Exactly solvable pieces for the SU(4) Heisenberg model on a planar tiling (3⁶; 3².4.3².4; 3².4²; 4⁶), J = (1/2, 1/2, 1, 1/2)

SU(4) spins, each with four colours, sit on an infinite planar tiling with the polygons (3⁶; 3².4.3².4; 3².4²; 4⁶) around its vertices. Its 2D cell has twelve sites (A1 to A3, B1, B2, C, D1 to D6), and B2(−1,0) is B2 shifted by (−1,0) cells. Each cell's 30 bonds form four symmetry classes:
class 1, J₁ = 1/2: A1–B1, A1–B2(−1,0), A2–B1, A2–B2, A3–B1, A3–B2(−1,1) (making a connected net)
class 2, J₂ = 1/2: A1–D1, A1–D3, A1–D5(−1,0), A1–D6, A2–D1, A2–D2, A2–D4, A2–D5, A3–D2, A3–D3(0,1), A3–D4(−1,1), A3–D6 (making a connected net)
class 3, J₃ = 1: B1–D1, B1–D2, B1–D6, B2–D3(1,0), B2–D4, B2–D5 (making three-arm stars)
class 4, J₄ = 1/2: C–D1, C–D2(0,−1), C–D3, C–D4, C–D5(0,−1), C–D6(1,−1) (making six-arm stars)
H = Σ J Pᵢⱼ counts each bond once, and Pᵢⱼ swaps two sites' colours. Bound the ground-state energy per site, e.

Decimal bounds are rounded outwards (lower ones down, upper ones up). Gaps and percentages come from the printed numbers.

Let pₖ be the mean of ⟨P⟩ over class k. The classes have 1/2, 1, 1/2 and 1/2 bonds per site, so e = (1/4)p₁ + (1/2)p₂ + (1/2)p₃ + (1/4)p₄. An operator inequality on a small piece, averaged over its symmetry copies, constrains p₁, p₂, p₃ and p₄ in any state. Minimizing e under such constraints gives a lower bound. A piece's sites are numbered as listed. The sum C of all swaps within a set equals Σ (column − row) over the boxes of its Young diagram, which has at most four rows, and subsets' diagrams combine by the Littlewood–Richardson rule. Diagrams are given by row lengths, in the order of the C terms.

Single bonds allow −1 ≤ p₁, p₂, p₃, p₄ ≤ 1, so e ≥ −3/2, with the optimum p = (−1, −1, −1, −1).

Stars.
(a) On the four-arm star {D1, A1, A2, B1, C}, P₁₂+P₁₃+P₁₄+P₁₅ = C(1…5) − C(2…5) has minimum −3, at [2,1³] [2,1,1] (C = −5, −2), and next −2, for example at [2,2,1] [2,2] (C = −2, 0). Its bonds 1–2, 1–3 (class 2), 1–4 (class 3) and 1–5 (class 4) give 2p₂ + p₃ + p₄ ≥ −3, which the last optimum's −4 violates.
(b) On the six-arm star {B1, A1, A2, A3, D1, D2, D6}, P₁₂+P₁₃+P₁₄+P₁₅+P₁₆+P₁₇ = C(1…7) − C(2…7) has minimum −3, at [2³,1] [2³] (C = −6, −3), [3,2,1,1] [3,2,1] (C = −3, 0) and [4,1³] [4,1,1] (C = 0, 3), and next −2. Its bonds 1–2, 1–3, 1–4 (class 1) and 1–5, 1–6, 1–7 (class 3) give 3p₁ + 3p₃ ≥ −3, which the last optimum's −6 violates.
By (a) and (b), e = (1/4)(2p₂ + p₃ + p₄) + (1/12)(3p₁ + 3p₃) ≥ −3/4 − 1/4 = −1, now at p = (0, −3/4, −1, −1/2).

Simplices gain nothing, as p = (0, −3/4, −1, −1/2) still satisfies the one inequality kept for these pieces: p₁ + p₂ + p₃ ≥ −3, from equal weights on the triangle {A2, B1, D1}.

Complete multipartite pieces gain nothing, as p = (0, −3/4, −1, −1/2) still satisfies all 3 inequalities kept for these pieces, which aren't listed here.

Pieces with weighted inner bonds.
(c) On the triangle {D1, A1, B1}, 2(P₁₂+P₁₃) − P₂₃ = 2C(1…3) − 3C(2,3) has minimum −3, at [1³] [1,1] (C = −3, −1) and [2,1] [2] (C = 0, 1), and next 3, for example at [2,1] [1,1] (C = 0, −1). Its bonds 2–3 (class 1), 1–2 (class 2) and 1–3 (class 3), counted with their weights, give −p₁ + 2p₂ + 2p₃ ≥ −3, which the last optimum's −7/2 violates.
The new optimum also rests on pieces of an earlier kind.
(d) The six-arm star {C, D1, D3, D4, D2(0,−1), D5(0,−1), D6(1,−1)} has the levels of (b). Its six bonds of class 4 give 6p₄ ≥ −3, which the last optimum's −3 just meets.
(e) The six-arm star {A1, B1, D1, D3, D6, B2(−1,0), D5(−1,0)} has the levels of (b). Its bonds 1–2, 1–6 (class 1) and 1–3, 1–4, 1–5, 1–7 (class 2) give 2p₁ + 4p₂ ≥ −3, which the last optimum's −3 just meets.
By (b), (d), (e) and (c), e = (1/12)(3p₁ + 3p₃) + (1/24)(6p₄) + (1/16)(2p₁ + 4p₂) + (1/8)(−p₁ + 2p₂ + 2p₃) ≥ −1/4 − 1/8 − 3/16 − 3/8 = −15/16, now at p = (−1/8, −11/16, −7/8, −1/2).

Trial states give upper bounds.
A group of n sites, antisymmetrized in n colours, has P = −1 inside. Between groups of n and m sites with s colours in common, ⟨P⟩ = s/(nm).
Colour {A1, D1, D6} with 1,2,3, {A2, B2, D4} with 2,3,4, {A3, B1, D2} with 1,3,4 and {C, D3, D5(0,−1)} with 1,2,4, and repeat in every cell. Then p₁ = (2 × (−1) + 4 × 2/9)/6 = −5/27, p₂ = (4 × (−1) + 8 × 2/9)/12 = −5/27, p₃ = (2 × (−1) + 4 × 2/9)/6 = −5/27 and p₄ = (2 × (−1) + 4 × 2/9)/6 = −5/27, so e ≤ −5/18 < −0.2777.
Colour {A1, C, D1, D3} with 1,2,3,4, {A2, B2, D4, D5} with 1,2,3,4 and {A3, B1, D2, D6} with 1,2,3,4, and repeat in every cell. Then p₁ = (2 × (−1) + 4 × 1/4)/6 = −1/6, p₂ = (6 × (−1) + 6 × 1/4)/12 = −3/8, p₃ = (4 × (−1) + 2 × 1/4)/6 = −7/12 and p₄ = (2 × (−1) + 4 × 1/4)/6 = −1/6, so e ≤ −9/16 = −0.5625.
Random colours have e = 3/8, and the second state gains 15/16 on that.

Each row keeps the pieces above it, except in the last column. Gaps run from the exact fractions above to the −9/16 of the second state, relative to that gain.
pieces added | inequalities kept for these pieces (the strongest for each left side) | e ≥ | gap | e ≥ from these and single bonds
single bonds | 8 | −1.5000 | 100% | −1.5000
stars | 20 | −1.0000 | 47% | −1.0000
simplices | 1 | −1.0000 | 47% | −1.5000
complete multipartite pieces | 3 | −1.0000 | 47% | −1.5000
pieces with weighted inner bonds | 50 | −0.9375 | 40% | −1.5000
Of the inequalities kept in all rows together, 68 aren't printed above, as no bound in the table needs them.

So −0.9375 ≤ e ≤ −0.5625. The second state leaves slack 3/4 in (b), 2 in (d), 7/6 in (e) and 5/4 in (c). Multiplied by 1/12, 1/24, 1/16 and 1/8, that is 17%, 22%, 19% and 42% of the gap of 3/8. With e ≤ −9/16, single bonds and the lettered inequalities force −0.875 ≤ p₁ ≤ 0.625; p₂ ≤ 0.125; p₃ ≤ −0.125; p₄ ≥ −0.500. Separable pairs have p₃ ≥ 0, so there are entangled bonds in class 3.

Varying J₂ alone also uses:
  4p₂ ≥ −3, from equal weights on the four-arm star {A1, D1, D3, D6, D5(−1,0)}
The bound is then a broken line:
J₂ | optimal p | e ≥
0 to 1/6 | (0, −1/2, −1, −1/2) | −5/8 − (1/2)J₂
1/6 to 3/2 | (−1/8, −11/16, −7/8, −1/2) | −19/32 − (11/16)J₂
3/2 to 2 | (0, −3/4, −3/4, −1/2) | −1/2 − (3/4)J₂